Sturmian bounds for H₆⁵⁺ as a piece of the body-centred cubic lattice

Nuclei 1–6, each of charge 1, are fixed at (0,2,1), (1,1,0), (1,1,2), (2,0,3), (2,2,1) and (3,3,2), in units of 2/√3. An electron in ℝ³, at distances r₁, …, r₆ from them, has H = −½Δ − 1/r₁ − … − 1/r₆ in atomic units. We enclose its ground energy E.

Bounds are rounded outwards (lower ones down, upper ones up), and the ratios Mv/v up for E's lower bound and down for its upper one. Gaps and percentages of −E come from the printed bounds.

The point group C₂ makes the sites within {1,2}, {3,5} and {4,6} equivalent. The table gives the distances Rᵢⱼ, the potential of the other charges Zⱼ, and ⟨H⟩ (rounded up) in each nucleus's own 1s orbital. Distances, overlaps and matrices are shown rounded, but used unrounded.
site | to 1 | to 2 | to 3 | to 4 | to 5 | to 6 | Σ Zⱼ/Rᵢⱼ | 1s energy
1 | 0 | 2 | 2 | 4 | 2.31 | 3.83 | 1.94 | −2.37
3 | 2 | 2.31 | 0 | 2 | 2 | 3.27 | 2.24 | −2.64
4 | 4 | 3.83 | 2 | 0 | 3.27 | 3.83 | 1.58 | −2.04
Site 3 gives E ≤ −2.64, and merging all 6 units of charge gives E ≥ −18.

In the inner product of −½Δ + k²/2, k/rᵢ = Σₙ Pᵢₙ/n, where Pᵢₙ projects on the n² Sturmians of shell n about site i (hydrogen orbitals, all with exponent k). So H ≥ −k²/2 exactly when K = Σ ZᵢPᵢₙ/n is at most k (Birman–Schwinger). Past shell N, replacing 1/n by 1/(N+1) raises K and gives a lower bound on E, while replacing it by 0 gives an upper bound. As Σₙ Pᵢₙ = 1, either leaves a finite matrix.

For N = 1, K ≤ 3 + ½Σ ZᵢPᵢ₁, and that sum's nonzero eigenvalues are those of Mᵢⱼ = S(Rᵢⱼ)Zⱼ, with the overlap S(R) = (1+kR)e^(−kR). For a positive v, the top one lies between the least and greatest (Mv)ᵢ/vᵢ (Collatz–Wielandt). At k = 3.55, S(2) = 0.0067, S(2.31) = 0.0025 and the rest are under 0.0005. With v = 1 the greatest ratio is 1.023. So K ≤ 3 + 1.023/2 ≤ 3.55, and E ≥ −6.30125.
For the upper bound, K ≥ Σ ZᵢPᵢ₁. At k = 1.55, S(2) = 0.185, S(2.31) = 0.128, S(3.27) = 0.038, S(3.83) = 0.018 and S(4) = 0.015. Here are M, with its columns summed over equivalent sites, and a v:
M | 1,2 | 3,5 | 4,6 | v | Mv/v
1 | 1.185 | 0.312 | 0.033 | 8 | 1.552
3 | 0.312 | 1.185 | 0.223 | 9 | 1.561
4 | 0.033 | 0.223 | 1.018 | 4 | 1.586
So K reaches 1.552 ≥ 1.55, and E ≤ −1.20125.

More shells, with k tuned, give these bounds in interval arithmetic. Only functions invariant under C₂ are needed, as the ground state is positive.
N | functions | tail 6/(N+1) | lower | upper | gap/(−E) | time
1 | 3 | 3 | −6.16 | −1.20 | 169% | 20 ms
2 | 15 | 2 | −3.76 | −1.84 | 65% | 20 ms
3 | 42 | 3/2 | −3.16 | −2.37 | 27% | 20 ms
4 | 90 | 6/5 | −3.02 | −2.70 | 11% | 20 ms
6 | 273 | 6/7 | −2.961 | −2.917 | 1.5% | 60 ms
8 | 612 | 2/3 | −2.952 | −2.934 | 0.61% | 0.3 s
12 | 1950 | 6/13 | −2.9477 | −2.9421 | 0.19% | 3.7 s
From N = 8 to 12 the gap falls like N^−2.9. The upper bound passes site 3's −2.64 by N = 4. An uncertified Ritz calculation in 294 Gaussians gives −2.9456.

A cut only misprices the weight beyond it. Here, uncertified, are the N = 12 trial state's weights ⟨Pᵢₙ⟩ in percent, the Gaussians' ⟨1/rᵢ⟩ = −∂E/∂Zᵢ, and the same derivative of the N = 2 lower bound.
site | n=1 | 2 | 3 | 4 | 5 | 6 | n>6 | ⟨1/rᵢ⟩ | at N=2
1 | 10.9 | 24.2 | 35.3 | 22.1 | 4.0 | 1.2 | 2.3 | 0.616 | 1.15
3 | 26.5 | 32.6 | 27.3 | 10.3 | 1.1 | 0.8 | 1.4 | 0.815 | 1.27
4 | 1.0 | 4.7 | 16.2 | 30.2 | 28.5 | 12.8 | 6.6 | 0.368 | 0.839
So ⟨−½Δ⟩ ≈ −2.946 + 2×0.616 + 2×0.815 + 2×0.368 ≈ 0.65. Cutting only some sites from 8 shells to 2 drops the lower bound from −2.952 to −3.327 for {4,6} (13% of −E), −3.089 for {1,2} (4.7%) and −3.013 for {3,5} (2.1%).

Changing the charge of {1,2}, at N = 8:
charge | E
0.25 | [−2.180, −2.165]
0.5 | [−2.411, −2.396]
0.75 | [−2.665, −2.650]
1 | [−2.952, −2.934]
1.25 | [−3.293, −3.264]
1.5 | [−3.711, −3.652]
E is concave in it, with slope −2⟨1/r₁⟩. So the chords from 1 to 0.75 and 1.25 prove 0.53 ≤ ⟨1/r₁⟩ ≤ 0.718.